Delsarte–Yudin bounds for 36 particles on the sphere S³ with the soft-core repulsion 1/(1 + r⁶)

N = 36 classical particles lie on the unit sphere in ℝ⁴, and r is the chord between two. The energy E sums 1/(1 + r⁶) over all 630 pairs, and E₀ is its minimum. Particles may coincide.

Bounds are rounded outwards (lower ones down, upper ones up). Gaps and the slack on the trial come from the printed bounds.

Write 1/(1 + r⁶) as f(t), with t = x·y = 1 − r²/2. The zonal polynomials of S³ are P₁ = t, P₂ = (4t² − 1)/3, P₃ = 2t³ − t, P₄ = (16t⁴ − 12t² + 1)/5, P₅ = (16t⁵ − 16t³ + 3t)/3, … By the addition theorem, each structure factor S_k = 1 + (1/18) Σ_pairs P_k(t) is a sum of squares. For h = Σ c_k P_k,
E = 648 c₀ − 18 h(1) + Σ_pairs (f − h) + 18 Σ_(k≥1) c_k S_k,
so E₀ ≥ 648 c₀ − 18 h(1) if h ≤ f and c₁, c₂, … ≥ 0. Numerically f = 0.256 + 0.516 P₁ + 0.401 P₂ + 0.0945 P₃ − 0.118 P₄ − 0.147 P₅ − 0.0701 P₆ + … The negative P₄ term rules out h = f.

Linear programs find h, and interval arithmetic proves h ≤ f. The dual optimum (uncertified) gives a particle w partners at each contact point t, and its first negative S_k shows the least degree worth trying next.
degree | t (w) with w ≥ 0.01 | f(t) | lower bound | next S_k ≤ −0.002 (k ≤ 20) | seconds
1 | −0.029 (35) | 0.103 | 64.9 | S₂ = −11 | 0.09
2 | −1 (6.8), 0.206 (28.2) | 0.015, 0.2 | 103.2 | S₃ = −11 | 0.1
3 | −0.852 (6.6), 0.061 (25.3), 1 (3.1) | 0.019, 0.131, 1 | 117.74 | S₆ = −0.38 | 0.08
6 | −1 (0.13), −0.866 (6.2), 0.052 (25.5), 1 (3.2) | 0.015, 0.019, 0.128, 1 | 117.75 | – | 0.1

The best of 300 descents puts the particles on 8 sites, to within r = 0.02: 4 sites holding 5 and 4 sites holding 4. Pairs of sites lie at t = −0.997 (×4), −0.040 (×6), 0.001 (×12), 0.042 (×6). Its S_k start 0.022, 0.00046, 0.27, 14, 0.14, 5.0. Its verified energy gives 117.75 ≤ E₀ ≤ 118.91. Random positions average 161.04, so the correlation energy (the amount that the upper bound saves) is 42.13. Relative to the correlation energy, the gap is 128% at degree 1, 37% at 2, 2.8% at 3 and 2.8% at 6.

A short certificate is exactly
h = 0.20947 + 0.4038 P₁ + 0.2969 P₂ + 0.0898 P₃,
with h ≤ f proved on 16 subintervals. It has h(1) = 0.99997 against f(1) = 1, so E₀ ≥ 117.73. Its slack on the trial is 1.18. From unrounded values, the S_k supply 51.0% of that, including S₁ (13.6%) and S₃ (37.2%). The table shares out the rest, assigning the trial's pairs to the nearest local minimum of f − h.
t | P₁, P₂, P₃ | f | h | pairs | share of slack
−0.853 | −0.853, 0.637, −0.388 | 0.01927 | 0.01923 | 80 | 17.3%
0.061 | 0.061, −0.328, −0.061 | 0.13117 | 0.13117 | 486 | 31.5%
1 | 1, 1, 1 | 1.00000 | 0.99997 | 64 | 0.2%

The same h gives E₀ ≥ 0.104735N² − 0.499985N for every N.
N | lower | trial's sites × occupancy | upper
34 | 104.07 | 3×5 + 4×4 + 1×3 | 105.70
35 | 110.80 | 3×5 + 5×4 | 111.93
36 | 117.73 | 4×5 + 4×4 | 118.91
37 | 124.88 | 3×5 + 4×4 + 2×3 | 127.34
38 | 132.23 | 4×5 + 3×4 + 2×3 | 134.69

Must particles come close? If all pairs have r ≥ r₀, h ≤ f is only needed there, and degree 20 gives E ≥ 117.88 for r₀ = 0.05, E ≥ 118.24 for r₀ = 0.1 and E ≥ 119.89 for r₀ = 0.2. The last exceeds the upper bound, so every ground state has a pair with r < 0.2.